Free energy of the Ising antiferromagnet in a field on a two-dimensional net with coordination 3, 5 and 6

The infinite net has sites A, B and C in each cell (x,y). The bonds are A–A(0,1), A–B, A–B(−1,0), A–B(0,−1), B–C, B–C(−1,0), B–C(0,−1) and their translates, where a bare letter means cell 0. Each site has a spin + or −, and δᵢⱼ is 1 for equal spins and 0 otherwise, while uᵢ is 1 for + and 0 for −. The Boltzmann weight has a factor (1/2)^δᵢⱼ for each bond and (5/2)^uᵢ for each site. Up to a shift of the energy's zero, that is H = −ΣJσᵢσⱼ − hΣσᵢ with βJ = −0.347 and βh = 0.458. Z sums these weights on a box of N sites with free boundaries. Bound p = lim (ln Z)/N, which is −βf per site.

Bounds are rounded outwards (lower ones down, upper ones up), and the gaps between them come from the printed numbers.

Give the states +, − independent probabilities (5/6, 1/6) on A; (1/10, 9/10) on B; (12/13, 1/13) on C. By Gibbs–Bogoliubov, p is at least any state's entropy plus its mean log weight, here 0.3489 + 0.6356 ln(1/2) + 0.6188 ln(5/2), so p ≥ 0.4753.

Order the sites by y, then x, then letter, and write the weight as a product of one factor W per site, which depends on that site and on a few earlier ones, its shield. Summing over the last site turns its W into a number R(shield), and so on backwards, so each site multiplies Z by between min R and max R. Moving a positive factor from some sites in one W to their translates in another leaves p unchanged, and can make R more even. Each site is numbered 0, and its shield 1, 2, … is the first k of its list, but always includes those before the semicolon, with which it interacts.
A: B(−1,0), B(0,−1), A(0,−1); C(−1,0), C(0,−1), A(1,−1), B(1,−1), C(1,−1), A(−1,0), A(2,−1)
B: A, C(−1,0), C(0,−1); A(1,−1), B(1,−1), C(1,−1), A(2,−1), B(2,−1), A(−1,0), B(−1,0)
C: B; C(1,−1), A(1,−1), B(1,−1), A, A(2,−1), B(2,−1), C(2,−1), C(−1,0), A(−1,0)

With nothing moved, only the sites that interact with site 0 matter.
A: W = (1/2)^(δ₀₁ + δ₀₂ + δ₀₃) · (5/2)^u₀, so R(+++) = 5/16 + 1 = 21/16, R(++−) = R(+−+) = R(−++) = 5/8 + 1/2 = 9/8, R(+−−) = R(−+−) = R(−−+) = 5/4 + 1/4 = 3/2, R(−−−) = 5/2 + 1/8 = 21/8.
B: W = (1/2)^(δ₀₁ + δ₀₂ + δ₀₃) · (5/2)^u₀, so R(+++) = 5/16 + 1 = 21/16, R(++−) = R(+−+) = R(−++) = 5/8 + 1/2 = 9/8, R(+−−) = R(−+−) = R(−−+) = 5/4 + 1/4 = 3/2, R(−−−) = 5/2 + 1/8 = 21/8.
C: W = (1/2)^δ₀₁ · (5/2)^u₀, so R(+) = 5/4 + 1 = 9/4, R(−) = 5/2 + 1/2 = 3.
Hence 9/8 × 9/8 × 9/4 ≤ e^(3p) ≤ 21/8 × 21/8 × 3, and 0.348 ≤ p ≤ 1.010.

At k = 1, move factors from 2,3 of A to 0,1 of B; 3 of A to 0 of A; 1 of A to 0 of B; 2 of A to 0 of B and 1 of C to 0 of B.
A: W = (1/2)^(δ₀₁ + δ₀₂ + δ₀₃) · (5/2)^u₀ · (4/5)^(−u₁ + δ₂₃) · (10/11)^(u₀ − u₃) · (3/2)^u₂, so R(+++) = 15/32 + 33/20 = 339/160, R(++−) = 705/352, R(+−+) = 47/32, R(+−−) = 25/22 + 1/4 = 61/44, R(−++) = 141/100, R(−+−) = 183/88, R(−−+) = 61/40, R(−−−) = 211/110.
B: W = (1/2)^(δ₀₁ + δ₀₂ + δ₀₃) · (5/2)^u₀ · (5/4)^(−u₀ + δ₀₁) · (2/3)^u₀ · (3/4)^u₀, so R(+++) = R(−−−) = 5/32 + 1 = 37/32, R(+−−) = R(−++) = 5/8 + 1/4 = 7/8, and otherwise R = 13/16.
C: W = (1/2)^δ₀₁ · (5/2)^u₀ · (4/3)^u₁, and R = 5/3 + 4/3 = 3 always.
Hence 61/44 × 13/16 × 3 ≤ e^(3p) ≤ 339/160 × 37/32 × 3, and 0.405 ≤ p ≤ 0.665.

Next, arbitrary moved factors are optimized for each side separately, the lower one by a local search. The upper bound is then the Markov entropy decomposition, which replaces the entropy per site by that of a site given its shield. Gaps are relative to Δ = p − 0.3426, the gain over uniformly random states, which is 0.182 at the midpoint of the best bounds.
k | shield states | p ≥ | p ≤ | gap/Δ | time
1 | 18 | 0.491 | 0.594 | 57% | 0.2 s
2 | 20 | 0.492 | 0.566 | 41% | 0.2 s
3 | 24 | 0.492 | 0.566 | 41% | 0.3 s
4 | 48 | 0.503 | 0.561 | 32% | 0.3 s
6 | 192 | 0.515 | 0.537 | 12% | 0.5 s
8 | 768 | 0.519 | 0.532 | 7.1% | 2 s
10 | 3,072 | 0.5214 | 0.5272 | 3.2% | 23 s

Adding C(1,−1) for C at k = 2 divides the gap by 1.4, while adding A(1,−1) for C at k = 3 doesn't change it to the digits shown. The Bethe approximation, 0.5271, is not excluded by the bounds. At k = 6, the upper bound is 1.010 with nothing moved, 0.690 with one-site factors, 0.543 with pairs and 0.537 with triples, as with all factors.

The local distribution that attains the k = 10 upper bound has, uncertified, ⟨δᵢⱼ⟩ = 0.316 and ⟨uᵢ⟩ = 0.596, against 0.272 and 0.619 in the product state. With the weight (5/2)^(uᵢ) changed to w^(uᵢ), the bounds on p are these.
w | product state ≥ | k = 6 ≥ | k = 6 ≤
4/3 | 0.097 | 0.149 | 0.183
5/3 | 0.228 | 0.275 | 0.304
2 | 0.338 | 0.381 | 0.407
5/2 | 0.475 | 0.515 | 0.537
3 | 0.589 | 0.627 | 0.647
4 | 0.773 | 0.808 | 0.825
6 | 1.040 | 1.072 | 1.086